The scattering length of the finite-range potential ln²(r) in the s wave, bounded by its Born series

In the continuum in three dimensions, H = −∇² + g v(r) (ħ = 1, mass ½), with v(r) = ln²(r) for r < 1 and v = 0 beyond. At zero energy and ℓ = 0 the radial function R approaches 1 − a/r. How tightly do N Born terms confine a at g = 20 and g = −4.6, and what changes with ℓ = 1?

Bounds are rounded outwards (lower ones down, upper ones up), as is the limit on the eigenvalues x, but coefficients in formulas go to the nearest. Percentages, except shares of μ, come from the printed numbers.

Expand R = Σ(−g)ⁿfₙ from the free solution f₀ = 1. Later orders are bounded and solve −fₙ₊₁″ − 2fₙ₊₁′/r = v fₙ with fₙ₊₁′(1) = −fₙ₊₁(1). Then a = m₀g − m₁g² + m₂g³ − …, with mₙ = fₙ₊₁(1).

v f₀ = ln²(r)
f₁ = 1/4 − 19r²/108 + 5r² ln(r)/18 − r² ln²(r)/6
m₀ = 2/27 ≈ 0.07407407
v f₁ = ln²(r)/4 − 19r² ln²(r)/108 + 5r² ln³(r)/18 − r² ln⁴(r)/6
f₂ = 161/3456 − 19r²/432 + 5r² ln(r)/72 − r² ln²(r)/24 + 98851r⁴/10800000 − 597r⁴ ln(r)/20000 + 2311r⁴ ln²(r)/54000 − 13r⁴ ln³(r)/450 + r⁴ ln⁴(r)/120
m₁ = 992/84375 ≈ 0.01175704
m₂ ≈ 0.001986246, m₃ ≈ 0.0003388804, m₄ ≈ 0.00005792173, m₅ ≈ 9.903449×10⁻⁶, m₆ ≈ 1.693405×10⁻⁶

These are moments of a positive measure μ on the eigenvalues x of the Birman–Schwinger kernel K = √v (−∇²)⁻¹ √v, and a = ∫ g dμ/(1 + gx). Here Tr K = 1/4 = 0.25 and Tr K² = 53/1728 ≈ 0.030671, which exceeds each x², so 0 < x < 1/5.7. For g > −5.7, Jensen's inequality for dμ shows that (2g/27)/(1 + 496g/3125) is below a for repulsion and above it for attraction. For x dμ it gives a ≤ 2g/27 − (992g²/84375)/(1 + 0.168941g). For (1 − 5.7x)dμ, whose mean is (m₁ − 5.7m₂)/(m₀ − 5.7m₁) ≈ 0.0616856, it gives a ≥ 0.0108869g/(1 + 0.0616856g) + 0.0631872g/(1 + 10g/57). With m₀m₂ − m₁² ≈ 8.9014×10⁻⁶, m₀m₃ − m₁m₂ ≈ 1.7499×10⁻⁶ and m₁m₃ − m₂² ≈ 3.9058×10⁻⁸, the two-point Gauss rule sharpens the first formula to (2g/27 + 0.00280489g²)/(1 + 0.196586g + 0.00438782g²). Decimals are shown rounded, while these formulas, the Born sums and the bounds use unrounded ones. The tables use such rules for N moments, fixing nodes at the ends of the range as needed (Radau, Lobatto), and gaps are relative to a as found by direct integration.

At g = 20 the series diverges, its radius being below m₀/m₁ ≈ 6.300:
N | Born sum | lower | upper | gap
1 | 1.481 | 0.328 | 1.49 | 298%
2 | −3.221 | 0.354 | 0.439 | 22%
3 | 12.67 | 0.377 | 0.408 | 7.9%
4 | −41.55 | 0.3893 | 0.3999 | 2.7%
5 | 143.8 | 0.38962 | 0.39054 | 0.24%
6 | −490.0 | 0.3903357 | 0.39048 | 0.037%
7 | 1678 | 0.3903381 | 0.39034587 | 0.0020%
Direct integration (uncertified) gives 0.39034496, so the upper bound has 90% of the slack at N = 4. The hard sphere's a ≤ 1 beats the upper bound up to N = 1.

At g = −4.6 the sector has no bound state, since 4.6 < 5.7:
N | Born sum | lower | upper | gap
1 | −0.3407 | −1.77 | −0.34 | 96%
2 | −0.5895 | −1.63 | −1.26 | 25%
3 | −0.7829 | −1.577 | −1.456 | 8.1%
4 | −0.9346 | −1.539 | −1.4923 | 3.1%
5 | −1.054 | −1.4975 | −1.493446 | 0.27%
6 | −1.148 | −1.49372 | −1.49350249 | 0.015%
Direct integration (uncertified) gives −1.49350341, so the four-term sum misses by 37% and the Gauss rule by 0.081%.

With ℓ = 1, R approaches r − a/r², R/r = Σ(−g)ⁿfₙ, f₀ = 1 and −fₙ₊₁″ − 4fₙ₊₁′/r = v fₙ with fₙ₊₁′(1) = −3fₙ₊₁(1):
v f₀ = ln²(r)
f₁ = 1/12 − 39r²/500 + 7r² ln(r)/50 − r² ln²(r)/10
m₀ = 2/375 ≈ 0.005333333
v f₁ = ln²(r)/12 − 39r² ln²(r)/500 + 7r² ln³(r)/50 − r² ln⁴(r)/10
f₂ = 613/144000 − 13r²/2000 + 7r² ln(r)/600 − r² ln²(r)/120 + 637773r⁴/268912000 − 82011r⁴ ln(r)/9604000 + 9441r⁴ ln²(r)/686000 − 13r⁴ ln³(r)/1225 + r⁴ ln⁴(r)/280
m₁ = 2432/18907875 ≈ 0.0001286237
m₂ ≈ 3.999725×10⁻⁶, m₃ ≈ 1.342565×10⁻⁷
Now Tr K = 1/12 ≈ 0.083333 and Tr K² = 113/72000 ≈ 0.0015694, so 0 < x < 1/25. For g > −25, 0.00319893g/(1 + 0.0135194g) + 0.00213440g/(1 + g/25) ≤ a ≤ 2g/375 − (2432g²/18907875)/(1 + 0.0310963g). At g = 20 that is 0.07407 ≤ a ≤ 0.07495, around the integrated 0.074474, a gap of 1.2% instead of 7.9%. The Gauss rule (2g/375 + 0.0000959185g²)/(1 + 0.0421017g + 0.000265415g²) gives a ≥ 0.074445. Numerically, the largest x is 1/28.47 instead of 1/5.848, and its share of μ 56% instead of 91%.